Ground-state phase diagram of the hard-core lattice gas on the two-sublattice honeycomb lattice

The infinite two-sublattice honeycomb lattice consists of the integer points (x, y) with x − y ≡ 1 (type A) or 2 (type B) mod 3, with metric R² = x² + xy + y². Each site has an occupation n = 0 or 1, and H = Σ V nᵢnⱼ − Σ μ nᵢ, counting each pair once, with couplings labelled by symmetry class. No two particles may form a pair of class 1, 2 or 2′.

class | R² | example | pairs per site
1 | 1 | (1,0) to (0,1), A–B | 3/2
2 | 3 | (1,0) to (0,2), A–A | 3/2
2′ | 3 | (2,0) to (0,1), B–B | 3/2
4 | 7 | (−2,0) to (0,1), A–B | 3

Bound the ground-state energy per site, E₀, for all real V₄, μ_A and μ_B.

With spatial averages θ = ⟨n⟩ and P = ⟨nᵢnⱼ⟩, the energy per site is E = −(1/2)μ_A θ_A − (1/2)μ_B θ_B + 3V₄P₄. An inequality that holds in every state of a small cluster can be averaged over all the cluster's symmetry images. That makes it a linear constraint on these moments in any configuration, periodic or not. Below, a, b, c, … are the values on a cluster's sites, in order, and brackets give the classes of their pairs.

On the triangle a (1,0), b (3,1), c (0,2) [types ABA; ac excluded; ab, bc in class 4], the integer N = a−b+c has ⟨N⟩ = 2θ_A − θ_B and ⟨N²⟩ = 2θ_A + θ_B − 4P₄, so N(N−1) ≥ 0 gives L₁ = θ_B − 2P₄ ≥ 0.
On the triangle a (2,0), b (0,1), c (1,3) [types BBA; ab excluded; ac, bc in 4], (a+b−c)(a+b−c−1) ≥ 0 gives L₂ = θ_A − 2P₄ ≥ 0.
On the centred triangle a (1,0), b (−1,1), c (0,1), d (0,2) [types AABA; all pairs excluded], only one particle fits, so L₃ = 1 − 3θ_A − θ_B ≥ 0.
On the centred triangle a (1,−1), b (1,0), c (2,0), d (0,1) [types BABB; all pairs excluded], only one particle fits, so L₄ = 1 − θ_A − 3θ_B ≥ 0.
On a (3,−2), b (1,−1), c (4,−1), d (−1,0), e (1,0), f (2,0), g (0,1), k (2,1), l (3,1), m (−2,2), o (0,2), p (1,2), r (−1,3), s (2,3), t (0,4) [types BBBBABBABBABBBB], add these lines, whose means follow the arrows:
  e + k + o → 3θ_A
  b + l + r − (a + c + d + m + s + t) − 2(f + g + p) → −9θ_B
  −(ak + ce + do + em + kt + os) − 2(bk + bo + el + er + kr + lo) → −18P₄
  ag + cp + df + fs + gt + mp − 2(bp + fr + gl) → 0, in a further class 5′, with R² = 9
  ad + cs + mt − (bl + br + lr) → 0, in a further class 6′, with R² = 12
Over 307 allowed states the least sum is −3, so L₅ = 1 + θ_A − 3θ_B − 6P₄ ≥ 0.
On a (0,−1), b (1,−1), c (−2,0), d (−1,0), e (1,0), f (2,0), g (−1,1), k (0,1), l (2,1), m (−3,2), o (−2,2), p (0,2), r (1,2), s (−1,3), t (1,3), u (−1,4) [types ABABABABAABABBAA], add:
  m + u − (g + p) − 2(a + e + l) → −6θ_A
  2k → 2θ_B
  −(bp + dp + fg + gr + km + ku + ms + ou) − 2(ck + kt) → −12P₄
  ap + gl − (gu + mp) → 0, in a further class 5, with R² = 9
  2al − 2mu → 0, in a further class 6, with R² = 12
Over 299 allowed states the least sum is −2, so L₆ = 1 − 3θ_A + θ_B − 6P₄ ≥ 0.
On a (2,−2), b (0,−1), c (1,−1), d (3,−1), e (−2,0), f (−1,0), g (1,0), k (2,0), l (−1,1), m (0,1), o (2,1), p (−3,2), r (−2,2), s (0,2), t (1,2), u (−2,3), v (−1,3), w (1,3), β (−1,4) [types AABAABABABAABABABAA], add:
  a + d + e + p + w + β − 4(b + o + u) → −6θ_A
  6m → 6θ_B
  −3(af + am + ce + dm + dt + em + kw + mp + mw + mβ + pv + rβ) − 6(cs + fs + gr + gv + kl + lt) → −72P₄
  2(ao + bd + bp + eu + oβ + uw) − (al + ds + eg + gw + lβ + ps) − 2(bs + gu + lo) → 0, in class 5
  2(as + bo + bu + dl + es + gp + gβ + lw + ou) − 6(ae + dw + pβ) → 0, in class 6
Over 675 allowed states the least sum is −6, so L₇ = 1 − θ_A + θ_B − 12P₄ ≥ 0.
On a (2,−3), b (0,−2), c (2,−2), d (3,−2), e (0,−1), f (1,−1), g (3,−1), k (4,−1), l (−1,0), m (1,0), o (2,0), p (−1,1), r (0,1), s (2,1), t (3,1), u (−2,2), v (0,2), w (1,2), β (−1,3) [types BBABABABBABABABBABB], add:
  6m → 6θ_A
  a + b + k + t + u + β − 4(d + l + w) → −6θ_B
  −3(ag + am + bm + bp + ck + eu + km + mt + mu + mβ + sβ + tv) − 6(cr + eo + fs + fv + gr + op) → −72P₄
  2(al + bd + dt + kw + lβ + uw) − (ao + br + fk + fu + oβ + rt) − 2(dr + fw + lo) → 0, in class 5′
  2(ar + bo + dl + dw + ft + fβ + kr + lw + ou) − 6(ak + bu + tβ) → 0, in class 6′
Over 675 allowed states the least sum is −6, so L₈ = 1 + θ_A − θ_B − 12P₄ ≥ 0.

These, with the obvious P₄ ≥ 0, enclose a polytope with 8 vertices. As E is linear, its least value at a vertex bounds E₀ from below.

vertex | k with Lₖ = 0 | θ_A | θ_B | P₄ | E
I | 1, 2 | 0 | 0 | 0 | 0
II | 1, 3, 6 | 1/3 | 0 | 0 | −μ_A/6
III | 2, 4, 5 | 0 | 1/3 | 0 | −μ_B/6
IV | 3, 4, 5, 6, 7, 8 | 1/4 | 1/4 | 1/12 | (2V₄ − μ_A − μ_B)/8
V | 3, 4 | 1/4 | 1/4 | 0 | (−μ_A − μ_B)/8
VI | 1, 2, 7, 8 | 1/6 | 1/6 | 1/12 | (3V₄ − μ_A − μ_B)/12
VII | 1, 6, 7 | 3/13 | 2/13 | 1/13 | (6V₄ − 3μ_A − 2μ_B)/26
VIII | 2, 5, 8 | 2/13 | 3/13 | 1/13 | (6V₄ − 2μ_A − 3μ_B)/26

Periodic structures realize these:
I: the empty lattice.
II: particles only at (1,0), with periods (3,0), (0,3) (6-site √3×√3 cell).
III: particles only at (0,1), with periods (3,0), (0,3) (6-site √3×√3 cell).
IV: particles only where 4x − y ≡ 1, 11 mod 12 (8-site cell).
V: particles only at (1,0), (1,2), with periods (2,2), (−2,4) (8-site 2×2 cell).
VI: particles only where 4x − y ≡ 1, 8 mod 18 (12-site cell).

No structure was found for VII or VIII, so the bounds do not meet everywhere. At μ_A = −1, μ_B = 1, V₄ = −1, for example, VIII and IV give −7/26 ≤ E₀ ≤ −1/4, a gap of 4.6% of the range of the realized vertices' energies, −1/4 to 1/6. A structure found away from the vertices narrows this gap. A realized vertex is a ground state wherever no adjacent vertex (in brackets) is lower:
I: μ_A ≤ 0 (II), μ_B ≤ 0 (III), 3V₄ ≥ μ_A + μ_B (VI).
II: μ_A ≥ 0 (I), 6V₄ + μ_A ≥ 3μ_B (IV), μ_A ≥ 3μ_B (V), 9V₄ + 2μ_A ≥ 3μ_B (VII).
III: μ_B ≥ 0 (I), 6V₄ + μ_B ≥ 3μ_A (IV), μ_B ≥ 3μ_A (V), 9V₄ + 2μ_B ≥ 3μ_A (VIII).
IV: 3μ_B ≥ 6V₄ + μ_A (II), 3μ_A ≥ 6V₄ + μ_B (III), V₄ ≤ 0 (V), μ_A + μ_B ≥ 0 (VI), μ_A + 5μ_B ≥ 2V₄ (VII), 5μ_A + μ_B ≥ 2V₄ (VIII).
V: 3μ_B ≥ μ_A (II), 3μ_A ≥ μ_B (III), V₄ ≥ 0 (IV).
VI: μ_A + μ_B ≥ 3V₄ (I), μ_A + μ_B ≤ 0 (IV), μ_B ≥ 3V₄ + 5μ_A (VII), μ_A ≥ 3V₄ + 5μ_B (VIII).

The last table starts from the box in which each moment has its own range, and admits the Lₖ by cluster size. It counts the region's vertices and those that a structure realizes. The searches whose results were kept took 0.8 s.

inequalities | vertices | realized | relative volume
none | 8 | 1 | 312
up to 3 sites | 5 | 1 | 52.0
up to 4 sites | 5 | 4 | 1.08
up to 15 sites | 7 | 5 | 1.04
up to 16 sites | 6 | 5 | 1.01
up to 19 sites | 8 | 6 | 1.00